Second-order bounds on the occupation of 16a′ in 1,3,5-trioxane

1,3,5-Trioxane, C₃H₆O₃, has the SMILES C1OCOCO1, whose order numbers its heavy atoms. The conformer taken has these (x, y, z) in Å and their images under x → −x: C1 (1.15, 0.06, −0.67), O2 (0, 0.50, −1.35), O4 (−1.17, 0.50, 0.67), C5 (0, 0.06, 1.33), H on C1 (2.02, 0.49, −1.17), H on C1 (1.20, −1.05, −0.69), H on C5 (0, −1.05, 1.39), H on C5 (0, 0.49, 2.33). Ĥ is the Coulomb Hamiltonian of 6 electrons (42 more are frozen) in 10 orbitals: 14a′² 9a″² 15a′² of Hartree–Fock (RHF) in cc-pVDZ, and the span of their 7 most occupied MP2 natural virtuals. Its rounded integrals define a finite-basis problem, not the continuum one. Energies are in Eh, with totals counted from E(RHF) = −341.676 Eh. The Fock levels are 14a′ −0.471 (53% on O2), 9a″ −0.470, 15a′ −0.439 (29% on H), 16a′ 0.700, 10a″ 0.710 (23% on C5), 17a′ 0.731 (42% on C5), 11a″ 0.750, 18a′ 0.878, 12a″ 1.033 and 19a′ 1.037. Percentages are uncertified weights of orbitals on atoms (all H together) and, below, of vectors in excitations i → a of the RHF determinant (only the largest are listed).

ψ is the lowest of 2510 ¹A′ states (in Cs), and A is the occupation of 16a′, the number of electrons in that orbital. Operators are projected on these states. Enclose ⟨A⟩ in ψ with a width quadratic in the error of the trial states φ: Ritz vectors in the Hartree–Fock determinant's Krylov spaces. A sharp floor under the second level may be used. Bounds are rounded outwards. Widths are taken from the printed bounds; other table entries, intermediate steps and diagnostics use unrounded values.

As exceptions, shares of the width and ratios quoted in the text come from the printed numbers. The bound s on the sine of φ's angle to ψ is rounded up.

The one-electron matrix of A has the rounded eigenvalues 0 (×9), 1. Filling the unrounded ones from either end with 3 pairs gives A₋ = 0 ≤ A ≤ A₊ = 2. The second ¹A′ level (56% 9a″ → 10a″), rounded down, is β = 0.744. A verified Cholesky factorization of Ĥ − β plus a rank-one term proves that only ψ lies below it (this step needs the whole matrix, and is not timed below). Let E and a be the means in φ, r = (Ĥ − E)φ, σ = ‖r‖ and f = (A − a)φ. By Temple and Eckart, the sine of φ's angle to ψ is at most s = σ/√(σ² + (β − E)²).

For x ⊥ φ, subtracting [Ĥ, |x⟩⟨φ| − |φ⟩⟨x|] from A leaves ⟨A⟩ unchanged since ψ is an eigenstate (the hypervirial theorem). In φ, the mean becomes a′ = a − 2⟨r, x⟩ and the spread ρ = ‖f − Kx‖, where K is Ĥ − E projected off φ. Splitting ψ along and across φ then puts ⟨A⟩ between a′ ∓ 2sρ + s²(A∓ − a′ ∓ 2σ‖x‖), and solving Kx ≈ f removes the term linear in s.

Krylov 4 has E = −0.0306 and σ = 0.01156, so s = 0.01156/√(0.01156² + 0.7746²) ≈ 0.0150. It has a = 0.002055, ‖f‖ = 0.05142 and ⟨r, f⟩ = −3.38×10⁻⁵. On f, K has mean 1.8526 and root mean square 1.8762, so the best multiple is x = (1.8526/1.8762²) f = 0.526 f, with ρ = 0.05142×√(1 − (1.8526/1.8762)²) ≈ 0.00813. With x minimizing ρ among m vectors f, Kf, …:
m | ms | ρ | ‖x‖ | a′ | 2sρ | lower | upper
0 | – | 0.0514 | 0 | 0.002055 | 0.00153 | 0.0005 | 0.0041
1 | 25 | 0.00813 | 0.0271 | 0.002090 | 0.000243 | 0.00184 | 0.00278
2 | 76 | 0.00438 | 0.0281 | 0.002108 | 0.000131 | 0.00197 | 0.00269
4 | 130 | 0.00148 | 0.0290 | 0.002123 | 4.42×10⁻⁵ | 0.00207 | 0.00262
8 | 200 | 5.93×10⁻⁵ | 0.0293 | 0.002132 | 1.77×10⁻⁶ | 0.00212 | 0.00258
16 | 290 | 2.50×10⁻⁷ | 0.0293 | 0.002132 | 7.45×10⁻⁹ | 0.00213 | 0.00258

At m = 8 the bounds are 0.002132 − 1.77×10⁻⁶ − 0.000223×(0.002 + 0.00068) and 0.002132 + 1.77×10⁻⁶ + 0.000223×(1.998 + 0.00068). The two terms in ρ are then 0.77% of the width, against 85% at m = 0. The last x is 25% 15a′² → 16a′², 13% 14a′² → 16a′² and 9.8% 14a′ 15a′ → 16a′ 19a′, and its largest contributions to a′ − a are 6.1×10⁻⁵ (15a′ → 16a′), 1.3×10⁻⁵ (15a′² → 16a′²) and −6.4×10⁻⁶ (14a′ 15a′ → 16a′ 19a′).

Diagonalization gives 0.0021585, from which these errors are counted. Each row uses the first m within 15% of its best width, and the last column divides its width by 0.00216, the distance from RHF's 0 to the uncertified true 0.00216 (A₋ or A₊ marks a bound no better than that):
φ | dimension | σ | s | error of a | of the last a′ | width at m = 0 | m used | lower | upper | relative width
RHF | 1 | 0.261 | 0.331 | −0.0022 | −0.0022 | 0.22 | 0 | A₋ | 0.22 | 100
Krylov 2 | 2 | 0.0526 | 0.0679 | −0.00060 | −0.00017 | 0.017 | 2 | 0.001 | 0.012 | 5.1
Krylov 4 | 4 | 0.0116 | 0.0150 | −0.00010 | −2.6×10⁻⁵ | 0.0036 | 8 | 0.00212 | 0.00258 | 0.21
Krylov 6 | 6 | 0.00437 | 0.00565 | 2.6×10⁻⁵ | −1.9×10⁻⁶ | 0.0014 | 8 | 0.002155 | 0.002221 | 0.031
Krylov 8 | 8 | 0.000748 | 0.000967 | 1.9×10⁻⁶ | −3.5×10⁻⁸ | 0.00022 | 8 | 0.0021583 | 0.0021605 | 0.0010

For RHF the commutator gains less than 15%. From Krylov 2 to Krylov 8, s falls 70-fold, the plain width 77-fold and the corrected one 5000-fold. The largest changes of occupation from RHF are 14a′ −0.011, 9a″ −0.011, 15a′ −0.006, 18a′ +0.008 and 12a″ +0.005 (uncertified).